Temple's inequality for atoms coupled to cavities on a triangle with a tail

The bonds ⟨ij⟩ are 1–2, 1–3, 2–3, 3–4. N bosonic excitations hop by −Σ t(bᵢ†bⱼ + bⱼ†bᵢ). On site 4 a two-level atom holds at most one, at energy δ, and elsewhere a cavity holds any number, at energy 0. Enclose the lowest eigenvalue E₀ for
  (a) N = 2; t = 2 on 1–2 and 1 elsewhere; δ = −6
  (b) N = 2; t = 1; δ = −8
  (c) N = 2; t = 3 on 1–2, 3–4 and 2 elsewhere; δ = 0

Bounds on energies and overlaps are rounded outwards (lower ones down, upper ones up). Percentages come from the rounded numbers as printed.

(a) Use the symmetric wavefunction ψ of the N positions, labelled by the sites' occupations. A hop from a site with n bosons then carries a factor n. No off-diagonal element is positive, so by Perron–Frobenius some ground state is nonnegative and has every symmetry. Up to the site permutation (1 2), the amplitudes (with their weights) are ψ₁ on 2000 (2), ψ₂ on 1100 (2), ψ₃ on 1010 (4), ψ₄ on 1001 (4), ψ₅ on 0020 (1), ψ₆ on 0011 (2). The weight w counts the configurations that share an amplitude, times N!/Π nᵢ!. H is symmetric for the squared norm Σ wψ², and ⟨H⟩ = Σ wψ(Hψ)/Σ wψ². On the amplitudes, H acts as
  (Hψ)₁ = −4ψ₂ − 2ψ₃
  (Hψ)₂ = −4ψ₁ − 2ψ₃
  (Hψ)₃ = −ψ₁ − ψ₂ − 2ψ₃ − ψ₄ − ψ₅
  (Hψ)₄ = −ψ₃ − 8ψ₄ − ψ₆
  (Hψ)₅ = −4ψ₃ − 2ψ₆
  (Hψ)₆ = −2ψ₄ − ψ₅ − 6ψ₆

Delete row and column 4. What is left maps (1, 1, 1, 2, 4) to (−6, −6, −6, −12, −26), so none of its levels is below the smallest entry-by-entry ratio of the second vector to the first (Barta). By interlacing, the second level of these equations is at least β = −13/2. Then ⟨(H − E₀)(H − β)⟩ ≥ 0 gives E₀ ≥ ⟨H⟩ − σ²/(β − ⟨H⟩), for a state of variance σ² with ⟨H⟩ < β (Temple), while E₀ ≤ ⟨H⟩.

ψ = (0, 0, 1, 4, 1, 3) has Hψ = (−2, −2, −7, −36, −10, −27), and
  ⟨ψ|ψ⟩ = 4 + 64 + 1 + 18 = 87
  ⟨ψ|Hψ⟩ = −28 − 576 − 10 − 162 = −776
  ⟨Hψ|Hψ⟩ = 8 + 8 + 196 + 5184 + 100 + 1458 = 6954
So ⟨H⟩ = −776/87 ≤ −8.9195 and σ² = 6954/87 − (776/87)² ≈ 0.3728. In terms of the three sums, Temple's bound is (β⟨ψ|Hψ⟩ − ⟨Hψ|Hψ⟩)/(β⟨ψ|ψ⟩ − ⟨ψ|Hψ⟩), so E₀ ≥ [−(13/2)·(−776) − 6954]/[−(13/2)·87 + 776] = −3820/421 ≥ −9.0737.

ψ = (1, 1, 3, 15, 4, 11) has Hψ = (−10, −10, −27, −134, −34, −100), and
  ⟨ψ|ψ⟩ = 2 + 2 + 36 + 900 + 16 + 242 = 1198
  ⟨ψ|Hψ⟩ = −20 − 20 − 324 − 8040 − 136 − 2200 = −10740
  ⟨Hψ|Hψ⟩ = 200 + 200 + 2916 + 71824 + 1156 + 20000 = 96296
So ⟨H⟩ = −10740/1198 = −5370/599 ≤ −8.9649 and σ² = 96296/1198 − (10740/1198)² ≈ 0.0105. Then E₀ ≥ [−(13/2)·(−10740) − 96296]/[−(13/2)·1198 + 10740] ≥ −8.9692. This state's squared overlap with the ground state is at least (β − ⟨H⟩)/(β − E₀) (Eckart), and so by the lower bound at least 0.998.

Hence −8.9692 ≤ E₀ ≤ −8.9649, a gap of 0.15% of the trial energy's depth below the best unsymmetrized configuration (at −6). Numerically (uncertified) E₀ ≈ −8.96689, so the lower bound has 54% of the slack.

(b) Now
  (Hψ)₁ = −2ψ₂ − 2ψ₃
  (Hψ)₂ = −2ψ₁ − 2ψ₃
  (Hψ)₃ = −ψ₁ − ψ₂ − ψ₃ − ψ₄ − ψ₅
  (Hψ)₄ = −ψ₃ − 9ψ₄ − ψ₆
  (Hψ)₅ = −4ψ₃ − 2ψ₆
  (Hψ)₆ = −2ψ₄ − ψ₅ − 8ψ₆

Delete row and column 4. What is left maps (1, 1, 1, 2, 5) to (−4, −4, −5, −14, −42), so β = −42/5.

ψ = (0, 0, 1, 4, 1, 4) has Hψ = (−2, −2, −6, −41, −12, −41), and
  ⟨ψ|ψ⟩ = 4 + 64 + 1 + 32 = 101
  ⟨ψ|Hψ⟩ = −24 − 656 − 12 − 328 = −1020
  ⟨Hψ|Hψ⟩ = 8 + 8 + 144 + 6724 + 144 + 3362 = 10390
So ⟨H⟩ = −1020/101 ≤ −10.0990 and σ² = 10390/101 − (1020/101)² ≈ 0.8813. Then E₀ ≥ [−(42/5)·(−1020) − 10390]/[−(42/5)·101 + 1020] = −4555/429 ≥ −10.6178.

ψ = (1, 1, 2, 15, 4, 16) has Hψ = (−6, −6, −23, −153, −40, −162), and
  ⟨ψ|ψ⟩ = 2 + 2 + 16 + 900 + 16 + 512 = 1448
  ⟨ψ|Hψ⟩ = −12 − 12 − 184 − 9180 − 160 − 5184 = −14732
  ⟨Hψ|Hψ⟩ = 72 + 72 + 2116 + 93636 + 1600 + 52488 = 149984
So ⟨H⟩ = −14732/1448 = −3683/362 ≤ −10.1740 and σ² = 149984/1448 − (14732/1448)² ≈ 0.0692. Then E₀ ≥ [−(42/5)·(−14732) − 149984]/[−(42/5)·1448 + 14732] = −1726/169 ≥ −10.2131. This state's squared overlap with the ground state is at least 0.978.

Hence −10.2131 ≤ E₀ ≤ −10.1740, a gap of 1.8% of the trial energy's depth below the best unsymmetrized configuration (at −8). Numerically E₀ ≈ −10.1813, so the lower bound has 81% of the slack.

(c) Now
  (Hψ)₁ = −6ψ₂ − 4ψ₃
  (Hψ)₂ = −6ψ₁ − 4ψ₃
  (Hψ)₃ = −2ψ₁ − 2ψ₂ − 3ψ₃ − 3ψ₄ − 2ψ₅
  (Hψ)₄ = −3ψ₃ − 3ψ₄ − 2ψ₆
  (Hψ)₅ = −8ψ₃ − 6ψ₆
  (Hψ)₆ = −4ψ₄ − 3ψ₅

Delete row and column 3. What is left maps (1, 1, 2, 3, 3) to (−6, −6, −12, −18, −17), so β = −6.

ψ = (2, 2, 2, 1, 2, 1) has Hψ = (−20, −20, −21, −11, −22, −10), and
  ⟨ψ|ψ⟩ = 8 + 8 + 16 + 4 + 4 + 2 = 42
  ⟨ψ|Hψ⟩ = −80 − 80 − 168 − 44 − 44 − 20 = −436
  ⟨Hψ|Hψ⟩ = 800 + 800 + 1764 + 484 + 484 + 200 = 4532
So ⟨H⟩ = −436/42 = −218/21 ≤ −10.3809 and σ² = 4532/42 − (436/42)² ≈ 0.1406. Then E₀ ≥ [−6·(−436) − 4532]/[−6·42 + 436] = −479/46 ≥ −10.4131.

ψ = (10, 10, 11, 6, 12, 6) has Hψ = (−104, −104, −115, −63, −124, −60), and
  ⟨ψ|ψ⟩ = 200 + 200 + 484 + 144 + 144 + 72 = 1244
  ⟨ψ|Hψ⟩ = −2080 − 2080 − 5060 − 1512 − 1488 − 720 = −12940
  ⟨Hψ|Hψ⟩ = 21632 + 21632 + 52900 + 15876 + 15376 + 7200 = 134616
So ⟨H⟩ = −12940/1244 = −3235/311 ≤ −10.4019 and σ² = 134616/1244 − (12940/1244)² ≈ 0.0121. Then E₀ ≥ [−6·(−12940) − 134616]/[−6·1244 + 12940] ≥ −10.4047. This state's squared overlap with the ground state is at least 0.999.

Hence −10.4047 ≤ E₀ ≤ −10.4019, a gap of 0.027% of the trial energy's depth below the best unsymmetrized configuration (at 0). Numerically E₀ ≈ −10.40330, so the lower bound has 50% of the slack.